A one-dimensional cluster ABC with contact forces

The real line holds one particle A of mass 1, one particle B of mass 1 and one particle C of mass 2. H = Σpᵢ²/2mᵢ + Σgᵢⱼδ(xᵢ − xⱼ) over three pairs (ħ = 1), where g(AB) = −4, g(AC) = 1 and g(BC) = −2. Is ABC stable, and where is the bottom E of its spectrum?

Decimal bounds, including those on the margin of stability, are rounded outwards (lower ones down, upper ones up). Percentages come from the printed bounds.

A pair of reduced mass μ has the cusp exp(−κ|x|), with κ = −μg: κ(AB) = 4 × 1/2 = 2, κ(AC) = −1 × 2/3 = −2/3 and κ(BC) = 2 × 2/3 = 4/3. So AB is bound at −½ × 2 × 4 = −4 and BC is bound at −½ × 4/3 × 2 = −4/3.

Hall–Post: the internal kinetic energy is the sum of the pairs' relative ones with weights (mᵢ + mⱼ)/4, and each weight divides that pair's energy. Dropping the AC repulsion leaves E ≥ −4/(1/2) − (4/3)/(3/4) = −88/9 ≥ −9.7778.

Barta: E is at least the least Hψ/ψ of any positive ψ. The product ψ of the three cusps cancels every δ, and decays in each gap at the rate a = Σκ of the pairs spanning it. With vᵢ = −∂ᵢ ln ψ/mᵢ, the three orderings up to reflection have
ordering | a | v | Hψ/ψ = −Σ½mv² | probability
ABC | 4/3, 2/3 | −4/3, 2/3, 1/3 | −8/9 − 2/9 − 1/9 = −11/9 | 5/8
ACB | 4/3, 10/3 | −4/3, −1, 10/3 | −8/9 − 1 − 50/9 = −67/9 | 1/8
BAC | 10/3, 2/3 | −10/3, 8/3, 1/3 | −50/9 − 32/9 − 1/9 = −83/9 | 1/4
The least value, in BAC, proves E ≥ −83/9 ≥ −9.2223. The probabilities go as 1/Πa, and averaging gives E ≤ −4.

The v need not be a gradient. Squaring ∂ᵢ + mᵢvᵢ proves E ≥ −max Σ½mv² whenever the separation speeds of two neighbours, before and after their exchange, add up to at least −2g: 8 for AB, −2 for AC and 4 for BC. The optimum rounds to this, with v reversed and negated in mirror images.
ordering | v | Σ½mv²
ABC | −2.76, 0.77, 1 | 5.10525
ACB | −0.76, −1.01, 2.76 | 5.1177
BAC | −2.48, 1.99, 0.24 | 5.11285
In BAC, for instance, BA has 4.47 + 3.53 = 8 with ABC and AC has −1.75 − 0.25 = −2 with BCA. Hence E ≥ −5.1177.

For an upper bound, let the rate in a gap depend freely on the two groups that it separates: a = 2 for A–BC, 2.9 for B–AC and 1.1 for C–AB.
ordering | probability, rounded to sum to 1 | v | Σ½mv² | contacts Σga
ABC | 0.4834 | −2, 0.9, 0.55 | 2.708 | −8 − 2.2 = −10.2
ACB | 0.1833 | −2, −0.45, 2.9 | 6.408 | 2 − 5.8 = −3.8
BAC | 0.3333 | −2.9, 1.8, 0.55 | 6.128 | −11.6 + 1.1 = −10.5
The unrounded entries give E ≤ −4.6008, and sums of 3, 8 and 24 such functions give −4.6746, −4.7291 and −4.7395 (0.55 s).

Against E ≤ −4.7395, relative gaps are 106% for Hall–Post, 95% for Barta and 7.8% for the unrounded v, whose bound is −5.1114 (6 ms). Dropping the AC repulsion lowers that to −5.755. Uncertified, the optimum's multipliers (and the trial state) give probability 0.352 (0.444) to ABC, 0.393 (0.351) to BAC and 0.255 (0.205) to ACB, while ⟨δ⟩ is 1.95 (1.95) for AB, 0.38 (0.67) for AC and 1.41 (1.17) for BC.

Thresholds are −4 for C + AB, −4/3 for A + BC and 0 for B + AC. So ABC is stable, by at least 0.7395 and at most 1.1114, against C + AB.